Counting the bound states of the Yukawa (Debye–Hückel) potential

In the continuum in three dimensions, H = −½∇² + V(r) in atomic units, with V(r) = −e^(−0.01r)/r. For E = 0, −0.004 and −0.02, limit the number N(ℓ) of levels below E with angular momentum ℓ, and the total Σ(2ℓ + 1)N(ℓ).

Limits and their constants are rounded outwards to the digits shown (lower ones down, upper ones up), before being turned into whole counts. The tables' limits and the percentages come from the printed numbers.

In t = ln r, N(ℓ) counts the levels of −d²/dt² − q below −λ², where λ = ℓ + ½ and q = r²(E − V)/0.5. At E = 0, q = 2r e^(−0.01r), which peaks at r ≈ 100. As q ≤ 73.58 ≤ 9.5², only ℓ ≤ 8 can count (Hardy). Each nodal interval needs its own share of ∫q₊^p dt, where q₊ = max(q, 0) (Bargmann for p = 1, otherwise Glaser–Martin–Grosse–Thirring):
∫q₊ dt = 200, times 1/2, gives N ≤ 100.0/λ
∫q₊² dt = 10000, times 3/16, gives N ≤ 1875/λ³
∫q₊⁴ dt = 37500000, times 945/8192, gives N ≤ 4326000/λ⁷
∫√q₊ dt = 20√π ≈ 35.449, times 2/π, gives N ≤ 22.57, as V is monotonic (Calogero–Cohn)
Solvable wells in t, with y ∝ r^b, give both limits. Morse's c + A(2y − y²) has ⌈(√A − √(λ² − c))/|b| − ½⌉ levels. Pöschl and Teller's c + Ay/(1 + y)² has ⌈(√(A + b²/4) − 2√(λ² − c))/b − ½⌉ levels. A negative count means none. Interval arithmetic proves:
(a) Aimed at ℓ = 6, y = √(r/100) allows q ≥ −67.47 + 140(2y − y²), so N ≥ ⌈23.164 − 2√(λ² + 67.47)⌉.
(b) Aimed at ℓ = 0, y = (r/130)^(3/4) allows q ≥ −1.67 + 65(2y − y²), so N ≥ ⌈10.249 − 4√(λ² + 1.67)/3⌉.
(c) Aimed at ℓ = 6, y = (r/92)² allows q ≤ 26.85 + 204y/(1 + y)², so N ≤ ⌈6.659 − √(λ² − 26.85)⌉ for λ² > 26.85.
(d) Aimed at ℓ = 0, y = (r/64)^(5/4) allows q ≤ 0.18 + 356y/(1 + y)², so N ≤ ⌈14.603 − 8√(λ² − 0.18)/5⌉.
The table has the three integral limits that depend on λ, which are to be rounded down, and the lettered ones, which are to be rounded up. Then come the range that all the limits prove, Calogero and Cohn's included, and the true N from a validated node count.
ℓ | p=1 | p=2 | p=4 | (a) | (b) | (c) | (d) | proved | N
0 | 200 | 15000 | 554000000 | 6.70 | 8.40 | none | 14.18 | 9–15 | 11
1 | 66.7 | 556 | 254000 | 6.46 | 7.60 | none | 12.31 | 8–13 | 10
2 | 40.0 | 120 | 7090 | 5.99 | 6.49 | none | 10.67 | 7–11 | 8
3 | 28.6 | 43.8 | 673 | 5.30 | 5.27 | none | 9.05 | 6–10 | 7
4 | 22.3 | 20.6 | 116 | 4.43 | 4.006 | none | 7.44 | 5–8 | 6
5 | 18.2 | 11.3 | 28.5 | 3.39 | 2.71 | 4.82 | 5.83 | 4–5 | 4
6 | 15.4 | 6.83 | 8.83 | 2.21 | 1.41 | 2.74 | 4.23 | 3 | 3
7 | 13.4 | 4.45 | 3.25 | 0.91 | 0.10 | 1.24 | 2.63 | 1–2 | 2
8 | 11.8 | 3.06 | 1.35 | −0.48 | −1.22 | −0.07 | 1.02 | 0 | 0
The total, 297, is bracketed by 9 + 24 + 35 + 42 + 45 + 44 + 39 + 15 = 253 and 15 + 39 + 55 + 70 + 72 + 55 + 39 + 30 = 375. For ℓ ≤ 8, Bargmann alone allows 1767, and all the integrals 793. Numerically, as λ rises from ½, N drops at λ ≈ 0.72531, 1.53645, 2.32605, 3.09891, 3.85830, 4.60655, 5.34536, 6.07605, 6.79966, 7.51700 and 8.22875. These have Σλ ≈ 50.11839 and Σλ³ ≈ 1874.915, which are 50% and 99.995% of their Lieb–Thirring limits, 100.0 and 1875.

At E = −0.004, q = 2r e^(−0.01r) − 0.008r², which peaks at r ≈ 44 and vanishes at 95.9. As q ≤ 41.2 ≤ 6.5², only ℓ ≤ 5 can count. The integrals are about 86.558, 2400.1, 2810500 and 20.928, so N ≤ 43.28/λ, 450.1/λ³, 324300/λ⁷ and 13.33.
(a) Aimed at ℓ = 0, y = r/44 allows q ≥ 41(2y − y²), so N ≥ ⌈5.903 − λ⌉.
(b) Aimed at ℓ = 4, y = (r/38)^(5/2) allows q ≤ 13.81 + 128y/(1 + y)², so N ≤ ⌈4.054 − 4√(λ² − 13.81)/5⌉ for λ² > 13.81.
(c) Aimed at ℓ = 0, y = (r/41)^(3/4) allows q ≤ 42(2y − y²), so N ≤ ⌈8.141 − 4λ/3⌉.
ℓ | p=1 | p=2 | p=4 | (a) | (b) | (c) | proved | N
0 | 86.6 | 3610 | 41600000 | 5.40 | none | 7.48 | 6–8 | 6
1 | 28.9 | 134 | 19000 | 4.40 | none | 6.15 | 5–7 | 5
2 | 17.4 | 28.9 | 532 | 3.40 | none | 4.81 | 4–5 | 4
3 | 12.4 | 10.5 | 50.5 | 2.40 | none | 3.48 | 3–4 | 3
4 | 9.62 | 4.94 | 8.68 | 1.40 | 2.03 | 2.15 | 2–3 | 2
5 | 7.87 | 2.71 | 2.14 | 0.40 | 0.82 | 0.81 | 1 | 1
The total, 91, is bracketed by 6 + 15 + 20 + 21 + 18 + 11 = 91 and 8 + 21 + 25 + 28 + 27 + 11 = 120.

At E = −0.02, q = 2r e^(−0.01r) − 0.04r², which peaks at r ≈ 17 and vanishes at 35.2. As q ≤ 17.14 ≤ 4.5², only ℓ ≤ 3 can count. The integrals are about 34.563, 395.44, 79679 and 13.088, so N ≤ 17.29/λ, 74.15/λ³, 9192/λ⁷ and 8.34.
(a) Aimed at ℓ = 0, y = r/17 allows q ≥ −0.03 + 17(2y − y²), so N ≥ ⌈3.623 − √(λ² + 0.03)⌉.
(b) Aimed at ℓ = 2, y = r/20 allows q ≤ 2.11 + 16(2y − y²), so N ≤ ⌈3.500 − √(λ² − 2.11)⌉ for λ² > 2.11.
(c) Aimed at ℓ = 0, y = r/24 allows q ≤ 0.09 + 23(2y − y²), so N ≤ ⌈4.296 − √(λ² − 0.09)⌉.
ℓ | p=1 | p=2 | p=4 | (a) | (b) | (c) | proved | N
0 | 34.6 | 594 | 1180000 | 3.09 | none | 3.90 | 4 | 4
1 | 11.6 | 21.98 | 538 | 2.11 | 3.13 | 2.83 | 3 | 3
2 | 6.92 | 4.75 | 15.1 | 1.11 | 1.47 | 1.82 | 2 | 2
3 | 4.94 | 1.73 | 1.43 | 0.11 | 0.32 | 0.81 | 1 | 1
The total is exactly 4 + 9 + 10 + 7 = 30.